Sharing out the kinetic energy in H₆⁵⁺ as a trigonal prism

Nuclei 1–3 (charge 1) are at height z = 0.8, 1.2 from the z axis, at azimuths 0°, 120° and 240°; nuclei 4–6 (charge 1) are at height z = −0.8, 1.2 from the z axis, at azimuths 0°, 120° and 240°. They are held fixed. An electron in ℝ³, at distances r₁, …, r₆ from them, has H = −½Δ − 1/r₁ − … − 1/r₆ in atomic units. How well do fragments of fewer than 6 nuclei bound its ground energy E from below?

Bounds are rounded outwards (lower ones down, upper ones up). Gaps, and the percentages of them closed, come from the printed bounds.

The point group D₃h makes all 6 sites equivalent. The distances are
site | to 1 | to 2 | to 3 | to 4 | to 5 | to 6
1 | 0 | 2.08 | 2.08 | 1.6 | 2.62 | 2.62

If H is an average of Hamiltonians with charges on fewer sites, E is at least the average of their ground energies, since H's ground state is a trial state for each of these fragments. If each fragment's weight is shared among its images under D₃h, it's enough to match the total charge 6 on {1–6}. Single atoms do best with charge 6 each, which gives E ≥ −18. For more sites, a search with linear programs picks weights, and charges in steps of 0.5. Pairs are certified in spheroidal coordinates, larger fragments by Birman–Schwinger.

With nearest-neighbour pairs:
−½Δ − 3/r₁ − 3/r₄ (sites 1.6 apart) ≥ −6.627, weight 1
Its images average to H, so E ≥ −6.627.

With all pairs:
−½Δ − 3/r₁ − 3/r₅ (sites 2.62 apart) ≥ −5.670, weight 1
Its images average to H, so E ≥ −5.670.

With triples:
−½Δ − 2/r₁ − 2/r₂ − 2/r₆ (sites 2.08, 2.62, 2.62 apart) ≥ −3.952, weight 1
Its images average to H, so E ≥ −3.952.

With quadruples:
−½Δ − 1/r₁ − 1.5/r₂ − 1/r₄ − 1.5/r₆ (sites 2.08, 1.6, 2.62, 2.62, 2.62, 2.08 apart) ≥ −2.845, weight 1/2
−½Δ − 1.5/r₁ − 2/r₂ − 1.5/r₄ − 2/r₆ ≥ −4.368, weight 1/2
The charges add up: (1/2)(5) + (1/2)(7) = 6 on {1–6}. So E ≥ −(1/2)(2.845) − (1/2)(4.368) ≥ −3.607.

With quintuples:
−½Δ − 1/r₁ − 1/r₂ − 1/r₃ − 1/r₄ − 1/r₅ (sites 1.6 or more apart) ≥ −2.789, weight 3/5
−½Δ − 1.5/r₁ − 1.5/r₂ − 1.5/r₃ − 1.5/r₄ − 1.5/r₅ ≥ −4.584, weight 2/5
The charges add up: (3/5)(5) + (2/5)(7.5) = 6 on {1–6}. So E ≥ −(3/5)(2.789) − (2/5)(4.584) ≥ −3.507.

All 6 nuclei together, with 18 Sturmian shells each, give −3.3498 ≤ E ≤ −3.3485 in 2.4 s. Gaps are measured from −3.3485.
fragments | site sets tried | lower | gap/(−E) | previous gap closed | added time
atoms | 1 | −18 | 438% | – | –
nearest-neighbour pairs | 1 | −6.627 | 98% | 78% | 70 ms
all pairs | 3 | −5.670 | 69% | 29% | 0.2 s
triples | 3 | −3.952 | 18% | 74% | 4.9 s
quadruples | 3 | −3.607 | 7.7% | 57% | 9.1 s
quintuples | 1 | −3.507 | 4.7% | 39% | 3.9 s

By weight, the chosen pairs are 2.62 apart, against 2.20 over all 15 pairs. Searching again without one pair and its equivalents takes −5.670 to −6.034 for {1,5}. The pair bound lets each fragment choose its own state, with these uncertified moments:
state | ⟨−½Δ⟩ | ⟨1/r⟩ at 1–6
{1,5}, charges 3, 3 | 4.37 | 1.67
all 6 | 0.67 | 0.669
On average they pay 4.37 of kinetic energy for 10.0 of attraction, where the real state pays 0.67 for 4.0.

The nuclei repel by at least 7.049, so the −6.627 from nearest-neighbour pairs, unlike the atoms' bound, puts this geometry above −0.5, the energy of hydrogen and 5 distant bare nuclei.